A particle on an open chain of five sites with three leads

A particle hops with amplitude −1 along the bonds 1–2, 2–3, 3–4, 4–5, and along semi-infinite chains: one at site 1, one at site 2 and one at site 5. The graph's sites have energies ε, and the chains' sites 0. Is the bottom of the spectrum, E₀, a bound state below the band edge −2?
  (a) ε = (0, 0, 0, 0, 0)
  (b) ε = (2, 2, 1, 1, 0)
  (c) ε = (2, 1, 1, 2, 1)
  (d) ε = (0, 2, 1, 2, 0)

Bounds are rounded outwards (lower ones down, upper ones up). Percentages come from the rounded numbers as printed.

(a) No hopping is positive, so for any positive ψ, H minus the ratios Hψ/ψ is a sum of squares. The least ratio is therefore a lower bound, even if ψ is not normalizable. Let ψ change by a factor x with each step out along a chain, where the ratio is then −x − 1/x. With x = 7/10 and ψ = (15, 21, 15, 11, 8), Hψ on the graph is
  −21 − 21/2 = −63/2, −15 − 15 − 147/10 = −447/10, −21 − 11 = −32, −15 − 8 = −23, −11 − 28/5 = −83/5
The least ratio is −32/15 there and −149/70 outside, so E₀ ≥ −32/15 ≥ −2.1334.

For an upper bound, take x = 5/7 and ψ = (4, 6, 4, 3, 2). A chain at site i has the amplitudes ψᵢx, ψᵢx², …, which add ψᵢ²x²/(1 − x²) to the squared norm and −2ψᵢ²x/(1 − x²) to the energy. Over the chains Σψᵢ² = 56, so ⟨H⟩ = [−2(24 + 24 + 12 + 6) − 56·(35/12)]/[81 + 56·(25/24)] = −443/209 ≤ −2.1196. As that is below −2, the particle binds.

Hence −2.1334 ≤ E₀ ≤ −2.1196, a gap of 12% of the trial state's binding energy (2.1196 − 2 = 0.1196). Numerically (uncertified) E₀ ≈ −2.1213, so the lower bound has 88% of the slack.

(b) With x = 1 and ψ = (1, 2, 2, 2, 3), Hψ is
  2 − 2 − 1 = −1, 4 − 1 − 2 − 2 = −1, 2 − 2 − 2 = −2, 2 − 2 − 3 = −3, −2 − 3 = −5
The least ratio is −5/3 there and −2 outside, so E₀ ≥ −2. So nothing binds below the band. Long waves on a chain approach −2, so E₀ = −2.

(c) With x = 1 and ψ = (2, 3, 2, 1, 1), Hψ is
  4 − 3 − 2 = −1, 3 − 2 − 2 − 3 = −4, 2 − 3 − 1 = −2, 2 − 2 − 1 = −1, 1 − 1 − 1 = −1
The least ratio is −4/3 there and −2 outside, so E₀ ≥ −2. So nothing binds below the band. Long waves on a chain approach −2, so E₀ = −2.

(d) With x = 1 and ψ = (3, 2, 2, 2, 3), Hψ is
  −2 − 3 = −5, 4 − 3 − 2 − 2 = −3, 2 − 2 − 2 = −2, 4 − 2 − 3 = −1, −2 − 3 = −5
The least ratio is −5/3 there and −2 outside, so E₀ ≥ −2. So nothing binds below the band. Long waves on a chain approach −2, so E₀ = −2.